Moment hierarchy for the spin-1/2 Heisenberg model on a 1/4-depleted honeycomb lattice, J = (0.5, 1, 0.2)

Spins 1/2 sit on an infinite honeycomb lattice with 1/4 of its sites removed. Its 2D cell has six sites (A1, A2, B1 to B4), and B4(−1,0) is B4 shifted by (−1,0) cells. Each cell's seven bonds form three symmetry classes:
class 1, J₁ = 0.5: A1–A2 (making dimers)
class 2, J₂ = 1: B1–B2, B3–B4(−1,0) (making dimers)
class 3, J₃ = 0.2: A1–B1, A1–B4, A2–B2(−1,1), A2–B3 (making three-site paths)
H = Σ J Sᵢ·Sⱼ counts each bond once, with ħ = 1. Bound the ground-state energy per site, e.

Bounds and proved ranges are rounded outwards (lower ends down, upper ends up), and a tiny safety margin can shift even round values. Gaps and percentages come from the printed numbers.

Let c₁, c₂, c₃ be the means of ⟨S·S⟩ over each class. Then e = (1/12)c₁ + (1/3)c₂ + (2/15)c₃. Squares give a first bound. Their four-spin terms cancel by S×S = iS, and an unbonded pair is given its extreme S·S.
Let S be A1's spin, and L₁ the spin of A2 and L₃ the sum over B1, B4. For U = −1.6 S − 0.5 L₁ − 0.1 L₃ + iS×(L₁ + 0.3 L₃) and V = 0.8 + S·(L₁ + 0.3 L₃),
  0 ≤ U†·U + V² = 2.56 + 4.4 S·L₁ + 1.61 S·L₃ + L₁² + 0.55 L₁·L₃ + 0.0775 L₃².
On average S·L₁ = c₁, S·L₃ = 2c₃, L₁² = 0.75, L₁·L₃ ≤ 0.5 and L₃² ≤ 2, so 4.4 c₁ + 3.22 c₃ ≥ −3.74.
Let S be B1's spin, and L₂ the spin of B2 and L₃ the spin of A1. For U = −1.5 S − 0.5 L₂ − 0.2 L₃ + iS×(L₂ + 0.3 L₃) and V = 0.8 + S·(L₂ + 0.3 L₃),
  0 ≤ U†·U + V² = 2.3275 + 4.1 S·L₂ + 1.77 S·L₃ + L₂² + 0.65 L₂·L₃ + 0.1075 L₃².
On average S·L₂ = c₂, S·L₃ = c₃, L₂² = 0.75, L₂·L₃ ≤ 0.25 and L₃² = 0.75, so 4.1 c₂ + 1.77 c₃ ≥ −3.320625.
Multiplying by 0.01894 and 0.04087 and adding gives e ≥ −0.20655 + R, with the remainder R = −0.000003 c₁ + 0.16577 c₂ + 0.000007 c₃ (rounded away from zero). Since c₁ ≤ 1/4, c₂ ≥ −3/4 and c₃ ≥ −3/4, R ≥ −0.12434. So e ≥ −0.3309.

Any state bounds e from above. These repeat a unit along the given cell vectors, perhaps with commuting or disjoint gates on top, so that interval arithmetic can evaluate them on the infinite lattice.
optimized unit | repeated by | e ≤
six unentangled spins | (1,0) (0,1) | −0.1375 + 10⁻⁶
six spins with 7 commuting gates exp(−iθSᶻSᶻ), one a bond, in local axes | (1,0) (0,1) | −0.3125 + 10⁻⁶
one 12-site cluster | (1,0) (1,−2) | −0.3147
one 6-site cluster joined by two 3-site gates | (1,0) (0,1) | −0.3160

The matrix ⟨P†Q⟩ over any list of operators is positive semidefinite in every state. A ground state averaged over symmetries keeps its energy, so entries can be equated under translations and 4 point operations, and many vanish or coincide by spin symmetries and time reversal. Optimizing over the remaining entries, or moments, is a semidefinite program, whose dual certificate is verified in interval arithmetic. Lists are centred on A1 and B1, with 1 included, and reach is the sum of an operator's sites' distances from the centre, in bonds. For example, with A1, A2, B1 as sites 0 to 2, the matrix's real part, summed over components, includes
P \ Q | S₀ | S₁ | S₂ | iS₀×S₁ | iS₀×S₂
S₀ | 3/4 | c₁ | c₃ | −c₁ | −c₃
S₁ | c₁ | 3/4 | ⟨S₁·S₂⟩ | c₁ | 0
S₂ | c₃ | ⟨S₁·S₂⟩ | 3/4 | 0 | c₃
iS₀×S₁ | −c₁ | c₁ | 0 | 3/8 − (1/2)c₁ | (1/2)⟨S₁·S₂⟩
iS₀×S₂ | −c₃ | 0 | c₃ | (1/2)⟨S₁·S₂⟩ | 3/8 − (1/2)c₃

rung | operators added (how many at each centre) | moments | e ≥ | relative gap to −0.3160 | uncertified c₁, c₂, c₃ | seconds
1 | Sᵢ to reach 1 (4+3) | 6 | −0.4126 | 31% | −0.75, −0.75, −0.75 | <0.1
2 | Sᵢ to reach 8 (63+63) | 215 | −0.4126 | 31% | −0.75, −0.75, −0.75 | <0.1
3 | Sᵢ·Sⱼ on bonds to reach 9 (27+23) | 305 | −0.3379 | 6.9% | −0.69, −0.70, −0.34 | 0.1
4 | Sᵢ×Sⱼ on bonds to reach 9 (27+23) | 485 | −0.3163 | 0.095% | −0.73, −0.74, −0.06 | 0.3
5 | rank-2 SᵢSⱼ on bonds to reach 9 (27+23) | 485 | −0.3163 | 0.095% | −0.73, −0.74, −0.06 | 0.3
6 | products of spins two steps apart to reach 4 (36+30) | 889 | −0.3162 | 0.063% | −0.73, −0.74, −0.06 | 0.7
7 | three-spin products to reach 3 (28+16) | 1381 | −0.3161 | 0.032% | −0.73, −0.74, −0.06 | 2
8 | Sᵢ·Sⱼ on bonds to reach 15 (66+65); Sᵢ×Sⱼ on bonds to reach 15 (66+65); rank-2 SᵢSⱼ on bonds to reach 15 (66+65); products of spins two steps apart to reach 12 (195+180); three-spin products to reach 8 (48+48) | 4386 | −0.3161 | 0.032% | −0.73, −0.74, −0.06 | 29
Rank 2 is the symmetric traceless part of the tensor product, and pairs two steps apart get all three products. Three-spin products live on connected triples, as Sᵢ(Sⱼ·Sₖ) and Sᵢ·(Sⱼ×Sₖ). The levels of a two-arm star require c₁ + c₃ ≥ −1, but rungs 1, 2 and 3 have −1.50, −1.50 and −1.03. Rung 4 has −0.79.

Starting from rung 7's −0.3161, each group of operators is either dropped or extended by one shell, and the extensions' gains were used to choose rung 8:
operators | e ≥ if dropped | next reach (how many) | moments | e ≥ if extended
Sᵢ | −0.3163 | not run | – | –
Sᵢ·Sⱼ on bonds | −0.3161 | 11 (39+34) | 1464 | −0.3161
Sᵢ×Sⱼ on bonds | −0.3163 | 11 (39+34) | 1546 | −0.3161
rank-2 SᵢSⱼ on bonds | −0.3161 | 11 (39+34) | 1629 | −0.3161
products of spins two steps apart | −0.3161 | 6 (54+54) | 1620 | −0.3161
three-spin products | −0.3162 | 5 (32+20) | 1439 | −0.3161

Rung 7 raises the −0.3309 worked out above to −0.3161, with a separate certificate that isn't printed. So −0.3161 ≤ e ≤ −0.3160. Quantum Monte Carlo on 864 sites at temperature 1/40 gives an uncertified −0.3160 ± 0.0001. Minimizing and maximizing a mean under rung 7 and e ≤ −0.3160 bounds it too.
symmetry-averaged mean | rung 8, uncertified | best trial state | proved range
c₁ | −0.735 | −0.735 | −0.739 to −0.728
c₂ | −0.742 | −0.743 | −0.745 to −0.739
c₃ | −0.056 | −0.054 | −0.066 to −0.047
S·S on A1–B2 (2 steps) | 0.051 | not run | 0.043 to 0.060
S·S on A1–B3 (2 steps) | 0.051 | not run | 0.043 to 0.059
S·S on A1–A2(1,0) (3 steps) | −0.008 | not run | −0.026 to 0.007
S·S on A1–B4(−1,0) (3 steps) | −0.054 | not run | not run
S·S on A1–B2(0,1) (4 steps) | 0.001 | not run | not run

At other values of J₃, rung 7 and a state with commuting gates, its repeating unit and angles chosen afresh for each row, give these bounds, beside the rung's uncertified means:
J₃ | e ≥ | e ≤ | relative gap | c₁ | c₂ | c₃ | S·S on A1–B2
−0.4 | −0.3244 | −0.3124 | 3.8% | −0.71 | −0.73 | 0.08 | −0.09
−0.2 | −0.3157 | −0.3124 | 1.1% | −0.74 | −0.74 | 0.05 | −0.05
0 | −0.3126 | −0.3124 | 0.064% | −0.75 | −0.75 | 0.00 | 0.00
0.4 | −0.3290 | −0.3126 | 5.2% | −0.65 | −0.70 | −0.15 | 0.12
0.6 | −0.3617 | −0.3321 | 8.9% | −0.41 | −0.60 | −0.32 | 0.19
1 | −0.4646 | −0.4186 | 11% | −0.23 | −0.48 | −0.43 | 0.20